Bounds on the pair-binding energy of a seven-site cluster with 13 bonds in the attractive Hubbard model

The seven sites have one orbital each, and the 13 bonds are 1–2–…–7, 1–3, 1–4, 2–4, 2–5, 2–6, 4–6 and 5–7. The Hamiltonian is H = −t Σ hᵢⱼ + U Σ nᵢ↑nᵢ↓, where hᵢⱼ = Σσ (c†ᵢσ cⱼσ + h.c.) hops along a bond. Here t = 1 and U = −3, so energies are in units of t.

E(N) is the lowest energy of this finite lattice model with N electrons and any spin. We bound Δ = E(8) + E(6) − 2E(7).

Bounds are rounded outwards (lower ones down, upper ones up). Differences and percentages come from the printed numbers.

The one-electron levels are −3.969, −1.597, 0.446, 1 (three times) and 2.120, so seven free electrons leave an open shell, with one in the three orbitals at 1.

energy | N = 6 | N = 7 | N = 8 | second difference
free electrons | −10.240 | −9.240 | −8.240 | 0.000
least interaction energy | −9 | −9 | −12 | −3
best determinant found (upper bounds) | −15.056 | −15.315 | −17.122 | −1.548
Lanczos vector (upper bounds) | −15.713 | −15.750 | −17.487 | −1.700

The Lanczos vectors have spins 0, 1/2 and 0. To prove Δ < 0, a lower bound on E(7) must exceed the mean of its neighbours' upper bounds, −16.6. For each N we minimize ⟨H⟩ over moments for which ⟨A†B⟩ is a positive semidefinite matrix and ⟨A†(Σnᵢ − N)⟩ = 0, averaging over the eight permutations of the sites that preserve H, and verify the dual solution in interval arithmetic. For N = 7 every multiplet has a member with total Sᶻ = ½, so that is fixed too. At odd N, operators that lead to an impossible sector are set to annihilate the state. Rung 0 draws A and B from 1, cᵢσ, nᵢ, nᵢ↑nᵢ↓, cᵢ↑cᵢ↓ and the spins Sᵢ, and each later rung adds a family, all together with adjoints, spin-rotated images and i ↔ j.

rung | added | most moments | seconds | E(6) ≥ | E(7) ≥ | E(8) ≥ | Δ ≥ | Δ ≤
0 | – | 120 | 0.1 | −19.240 | −18.240 | −20.240 | −7.980 | 3.280
1 | nᵢ↓cᵢ↑ on the 7 sites | 168 | 0.1 | −16.294 | −16.602 | −18.149 | −2.943 | 0.004
2 | c†ⱼ↓cᵢ↑cᵢ↓ on the 13 bonds | 403 | 0.3 | −16.150 | −16.403 | −17.951 | −2.601 | −0.394
3 | nᵢcⱼ↑ on the 13 bonds | 670 | 0.8 | −15.783 | −15.952 | −17.537 | −1.820 | −1.296
4 | c†ᵢσ cⱼσ′ and cᵢσ cⱼσ′ on the 13 bonds | 873 | 1.4 | −15.774 | −15.938 | −17.535 | −1.809 | −1.324
5 | c†ₖ↓cᵢ↑cᵢ↓ on the 6 pairs i, k two bonds apart | 1032 | 1.5 | −15.750 | −15.910 | −17.519 | −1.769 | −1.380
6 | nᵢcₖ↑ on the 6 pairs i, k two bonds apart | 1140 | 2.4 | −15.743 | −15.888 | −17.512 | −1.755 | −1.424
7 | Sᶻᵢcⱼ↑ + S⁻ᵢcⱼ↓ on the 13 bonds | 1629 | 4.8 | −15.731 | −15.853 | −17.502 | −1.733 | −1.494

Rung 2 is the first to prove Δ < 0, so no chemical potential makes N = 7 the ground state. Moving one electron between two separate copies that hold 7 each lowers their total energy by 1.494 to 1.733. The last brackets on the three energies are 0.018, 0.103 and 0.015 wide, which makes that on Δ 0.239 wide, or 14% of the trial states' |Δ|.

Rung 7 gives these bounds when it is told less about the sector. With only the mean number fixed, it admits an equal mixture of 6 and 8 electrons, so no list of operators could prove Δ < 0.

rung 7 with | E(6) ≥ | E(7) ≥ | E(8) ≥ | Δ ≥ | Δ ≤
no condition on Sᶻ | −15.731 | −16.604 | −17.502 | −1.733 | 0.008
only ⟨Σnᵢ⟩ = N | −15.732 | −16.632 | −17.503 | −1.735 | 0.064

These are some of the last rung's uncertified moments, with the symmetry-averaged trial states' in brackets.

moment | N = 6 | N = 7 | N = 8
⟨n₁⟩ | 0.857 (0.855) | 1.125 (1.312) | 1.694 (1.745)
⟨n₂⟩ | 0.560 (0.556) | 0.673 (0.539) | 0.617 (0.595)
⟨n₅⟩ | 0.704 (0.695) | 0.838 (0.719) | 0.787 (0.752)
⟨n₇⟩ | 1.758 (1.787) | 1.728 (1.862) | 1.806 (1.816)
Σ⟨nᵢ↑nᵢ↓⟩ | 2.105 (2.091) | 2.475 (2.382) | 3.299 (3.287)

Around other electron numbers, rung 7 gives:

N | E(N) ≥ | E(N) ≤ | Δ ≥ | trial Δ | Δ ≤
3 | −10.611 | −10.610 | – | – | –
4 | −13.423 | −13.419 | 2.240 | 2.252 | 2.260
5 | −13.987 | −13.976 | −1.202 | −1.180 | −1.158
6 | −15.731 | −15.713 | 1.586 | 1.700 | 1.736
7 | −15.853 | −15.750 | −1.733 | −1.700 | −1.494
8 | −17.502 | −17.487 | 1.617 | 1.760 | 1.790
9 | −17.504 | −17.464 | −1.626 | −1.604 | −1.524
10 | −19.052 | −19.045 | 1.761 | 1.810 | 1.824
11 | −18.825 | −18.816 | – | – | –